Bose–Hubbard model on the face-centred cubic lattice at fixed chemical potential: moment bootstrap

Each site of the infinite face-centred cubic lattice holds any number of bosons, n = b†b. A site has 12 neighbours.
H = −Σ_⟨ij⟩ (b_i†b_j + h.c.) + 8 Σ n_i(n_i − 1) − 5 Σ n_i.
Bound e, the lowest energy per site over all particle numbers.

Bounds and proved ranges are rounded outwards (lower ends down, upper ends up). Gaps come from the rounded bounds.

For a first lower bound, dropping (b_i − b_j)†(b_i − b_j) ≥ 0 from every bond leaves 8n(n − 1) − 17n on each site. For n = 0, 1, 2, … this convex function starts 0, −17, −18, −3, 28, so e ≥ −18.

Trial states give the upper bounds −12.252 from a mean-field product with ⟨n⟩ = 1.34 and |⟨b⟩| = 1.08; −12.274 from a product of clusters of 4 sites.

The bootstrap works with the moments of a large periodic lattice's ground state, which stays a ground state when averaged over the space group, complex conjugation and the global phase. Let 1 be a neighbour of site 0, and average over the choices. Then
e = −5⟨n⟩ + 8⟨b†²b²⟩ − 12⟨b₀†b₁⟩.
Minimizing this under constraints that the ground state obeys gives a lower bound. For any operators O, the matrix ⟨O†O′⟩ is positive (positivity), and ⟨[H, O]⟩ = 0 (stationarity). As no O can lower the energy, the matrix G(O, O′) = ½⟨O†[H, O′] + O′†[H, O]⟩ is positive too (stability). For example,
G(b, b) = 5⟨n⟩ − 16⟨b†²b²⟩ + 12⟨b₀†b₁⟩
G(b†, b†) = −5 + 27⟨n⟩ + 16⟨b†²b²⟩ − 12⟨b₀†b₁⟩
G(n, n) = 12⟨b₀†b₁⟩
G(b², b²) = −6⟨b†²b²⟩ − 32⟨b†³b³⟩ + 24⟨b₀†²b₀b₁⟩
G(b†b², b†b²) = −11⟨b†²b²⟩ − 43⟨b†³b³⟩ − 16⟨b†⁴b⁴⟩ + 24⟨b₀†²b₀b₁⟩ + 12⟨b₀†³b₀²b₁⟩
G(b†², b†²) = 12 + 216⟨n⟩ + 198⟨b†²b²⟩ + 32⟨b†³b³⟩ − 48⟨b₀†b₁⟩ − 24⟨b₀†²b₀b₁⟩
G(b, b†b²) = −11⟨b†²b²⟩ − 16⟨b†³b³⟩ + 12⟨b₀†²b₀b₁⟩

The first rung is positivity for the operators 1, b₀², b₀³, and b, b† and n on site 0 and its 12 neighbours. Later rungs add stationarity and stability, which grow with the moments in use, and these groups of operators with their adjoints (not counting any that the first rung has):
hops (24 operators): b_i†b_j, n_j on bonds at site 0
cubics (122 operators): b_i, n_i b_i, n_i b_j, b_i†b_j² on the hops' bonds
pairs (49 operators): b_i², b_i b_j there
quartics (73 operators): b_i†²b_i², b_i†²b_i b_j, n_i n_j there
integers: ⟨O†(n₀ − m)(n₀ − m − 1)O′⟩ is positive, for m = 0…3 and O of degree 2 or less
Each dual certificate is checked in interval arithmetic. Its residual is controlled by a priori bounds ⟨b†ᵏbᵏ⟩ ≤ 2.1, 2.2, 2.3, 3.0, … for k = 1, 2, …, which follow from G(bᵏ, bᵏ) ≥ 0.

Each row keeps the earlier constraints. Where there was a choice, the first column shows the gap that each candidate would leave, and the best was taken. Gaps to −12.274 are relative to the size of the best trial state's hopping energy, which is 14.1.
gap if added | added | moments | largest matrix | e ≥ | gap | seconds (other candidates excluded)
– | first rung | 11 | 14 | −19.532 | 51% | 0.03
– | stationarity and stability | 19 | 14 | −19.532 | 51% | 0.04
hops 8.0%, cubics 9.2%, pairs 51%, quartics 33%, integers 42%* | hops | 117 | 38 | −13.402 | 8.0% | 0.3
cubics 4.3%, pairs 5.0%, quartics 3.3%, integers 8.0% | quartics | 320 | 111 | −12.738 | 3.3% | 2
cubics 2.7%, pairs 3.3%, integers 3.2% | cubics | 913 | 111 | −12.660 | 2.7% | 26
pairs 2.7%, integers 2.7% | integers | 913 | 111 | −12.658 | 2.7% | 26
– | pairs | 913 | 111 | −12.657 | 2.7% | 25
The last rung has 40 stationarity equations. Its gap is 5.3% without stability, 4.3%* without quartics, 4.0% without hops, 3.1% without cubics and still 2.7% without any one of stationarity, integers or pairs. An asterisk means that the solver stalled short of the optimum, and the entry is the best that was certified with those constraints or some of them.

Some optimal moments of the first and last rungs follow. They are uncertified, and quantities at an optimum use their unrounded values. Extremizing a moment on the last rung, with the energy held below the best trial state's, proves a range for it. A dash marks a first-rung moment that isn't in e, or a range that wasn't calculated.
moment | first rung | last rung | proved range
⟨n⟩ | 1.56 | 1.35 | 1.25 to 1.41
⟨b†²b²⟩ | 0.88 | 1.05 | 0.86 to 1.17
⟨b₀†b₁⟩ | 1.56 | 1.19 | 1.07 to 1.25
⟨n₀n₁⟩ | – | 1.773 | –
⟨b†³b³⟩ | – | 0.436 | –
At the last optimum, G(b, b†b²)² ≤ G(b, b) G(b†b², b†b²) reads 3.58² ≤ 4.24 × 5.91. The density is strictly between 1 and 2, which excludes a Mott insulator of integer filling. In all, −12.657 ≤ e ≤ −12.274. Fitted to the last rung's moments, the operator A ≈ b₀ + 0.63n₀b₀ − 0.13 Σ_j b_j + 0.013n₀ Σ_j b_j − 0.019 Σ_j n_j b_j has ⟨A†A⟩ = 0.000070 before rounding, against 1.4 for its first term alone, so its square is a nearly tight constraint.

With stationarity, stability, hops, quartics and cubics added, at other chemical potentials:
coefficient of Σ n | e ≥ | trial state's e | ⟨n⟩
3 | −4.02 | −3.74 | 0.69 to 0.87
−1 | −7.80 | −7.46 | 0.97 to 1.15
−9 | −18.59 | −18.15 | 1.51 to 1.68
−13 | −25.57 | −25.09 | 1.78 to 1.94